Heisenberg square-lattice fragment of five spins with a staggered mode

With Pauli matrices X, Y, Z, and no cut-off on the quanta, whose energy is the unit,
H = h + a†a + gV(a + a†), g = 0.2,
h = X₁ + X₂ + X₃ + X₄ + X₅ + 0.5(X₁X₂ + Y₁Y₂ + Z₁Z₂ + X₂X₃ + Y₂Y₃ + Z₂Z₃ + X₂X₅ + Y₂Y₅ + Z₂Z₅ + X₃X₄ + Y₃Y₄ + Z₃Z₄ + X₄X₅ + Y₄Y₅ + Z₄Z₅),
V = Z₁ − Z₂ + Z₃ − Z₄ + Z₅.
Enclose the lowest energy E.

Bounds are rounded outwards (lower ones down, upper ones up). Gaps come from the printed numbers.

h has the lowest level −5.403. With |A|² = A†A, dropping |a + gV|² leaves h − 0.04V² ≥ −5.993, where
V² = 5 − 2(Z₁Z₂ − Z₁Z₃ + Z₁Z₄ − Z₁Z₅ + Z₂Z₃ − Z₂Z₄ + Z₂Z₅ + Z₃Z₄ − Z₃Z₅ + Z₄Z₅).
The bound ignores the commutators
C = [h, V] = −2i(Y₁ − Y₂ + Y₃ − Y₄ + Y₅) + 2i(X₁Y₂ − Y₁X₂ − X₂Y₃ + Y₂X₃ − X₂Y₅ + Y₂X₅ + X₃Y₄ − Y₃X₄ − X₄Y₅ + Y₄X₅),
D = [V, C] = −4(X₁ + X₂ + X₃ + X₄ + X₅) − 8(X₁X₂ + Y₁Y₂ + X₂X₃ + Y₂Y₃ + X₂X₅ + Y₂Y₅ + X₃X₄ + Y₃Y₄ + X₄X₅ + Y₄Y₅),
C†C = 60 + 8X₁ + 24X₂ + 16(X₃ + X₄ + X₅) − 8(Y₁Y₂ + Z₁Z₂ − X₁X₃ + Y₁Y₄ − X₁X₅ + Y₂Y₃ + Z₂Z₃ + Y₂Y₅ + Z₂Z₅ + Y₃Y₄ + Z₃Z₄ + Y₄Y₅ + Z₄Z₅) + 16(Y₁Y₃ + Y₁Y₅ + X₂X₄ + X₃X₅) + 24(Y₂Y₄ + Y₃Y₅) − 8(X₁Y₂Y₃ + Y₁Y₂X₃ − X₁Y₂Y₄ + Y₁X₂Y₄ + X₁Y₂Y₅ + Y₁Y₂X₅ + Y₁X₃Y₄ − Y₁Y₃X₄ − Y₁X₄Y₅ + Y₁Y₄X₅ + X₂Y₃Y₄ + Y₂Y₃X₄ + Y₂X₃Y₅ + Y₂Y₃X₅ + X₂Y₄Y₅ + Y₂X₄Y₅ + X₃Y₄Y₅ + Y₃Y₄X₅) + 16(Y₁X₂Y₃ + Y₁X₂Y₅ + Y₂X₃Y₄ + X₂Y₃Y₅ + Y₂Y₄X₅ + Y₃X₄Y₅) + 8(X₁Y₂X₃Y₄ − X₁Y₂Y₃X₄ − Y₁X₂X₃Y₄ + Y₁X₂Y₃X₄ − X₁Y₂X₄Y₅ + X₁Y₂Y₄X₅ + Y₁X₂X₄Y₅ − Y₁X₂Y₄X₅ − X₂X₃Y₄Y₅ − X₂Y₃Y₄X₅ − Y₂X₃X₄Y₅ − Y₂Y₃X₄X₅) + 16(X₂Y₃X₄Y₅ + Y₂X₃Y₄X₅).

Eigenstates have ⟨[H, Va]⟩ = ⟨(C − V)a − gV²⟩ = 0. Adding cg times this and its adjoint turns the square into |a + g(1 − c)V − gcC|², and leaves h − g²[(1 + c²)V² − c(1 − c)D + c²C†C]. Its lowest level, a lower bound on E for any c, is at least −5.913 at c = 0.05, −5.860 at 0.1, −5.835 at 0.15, −5.838 at 0.2 and −5.868 at 0.25 (near the best of eleven values tried, 20 ms in all). For c = 0.15 the operator is
h − 0.0409V² + 0.0051D − 0.0009C†C.

The adiabatic bound works with the coordinate q = (a + a†)/2 instead. The zero-point energy of an oscillator of frequency κ gives a†a ≥ (1 − κ²)q² − (1 − κ)/2, and what is left can be minimized at each q. The lowest level of h + 0.4qV is concave in q, so it lies above its chords, and its slope is at most 2 in size. At q = 0, ±0.2, …, ±1.2 it is at least −5.404, −5.498, −5.7, −5.947, −6.22, −6.511, −6.814. With κ = 0.35 the worst piece is −5.056 − 1.455q + 0.8775q² − 0.325, at q ≈ 0.829, so E ≥ −5.985. A finer and wider grid gives −5.984 at κ = 0.35, and a coherent state at q = 0.7 gives E ≤ −5.590.

Ritz gives −5.635 with 1 quantum, −5.701 with 2, −5.72432 with 4 and −5.7251860 with 8. From below, E ≥ x if every 32×32 pivot Fₙ = h + n − x − (n + 1)g²VFₙ₊₁⁻¹V is positive, where a completed square shows Fₙ ≥ n/2 for large n. With that and Ritz at 17 quanta, E is in [−5.7251863, −5.7251862] (60 ms). Relative to the shift from h's level (≈ 0.322) the gaps are 83% (square), 34% (commutator) and 80% (adiabatic).

uncertified means | h | V² | D | C†C
lowest level at c = 0 | −5.36 | 15.79 | 47.13 | 72.86
at c = 0.15 | −5.34 | 16.22 | 46.02 | 72.14
Ritz state, with ⟨a†a⟩ ≈ 0.31 | −5.22 | 15.97 | 42.20 | 80.08

As g varies, with the lower bounds on the left:
g | square | commutator (c) | adiabatic (κ) | E | coherent state
0.05 | −5.438 | −5.427 (0.15) | −5.445 (0.92) | [−5.420, −5.419] | −5.403
0.1 | −5.543 | −5.500 (0.15) | −5.559 (0.75) | [−5.470, −5.469] | −5.403
0.15 | −5.725 | −5.632 (0.15) | −5.735 (0.55) | [−5.565, −5.564] | −5.430
0.2 | −5.993 | −5.835 (0.15) | −5.984 (0.35) | [−5.726, −5.725] | −5.590
0.3 | −6.840 | −6.553 (0.15) | −6.808 (0.15) | [−6.403, −6.402] | −6.345
0.4 | −8.182 | −7.860 (0.1) | −8.199 (0.05) | [−7.740, −7.739] | −7.714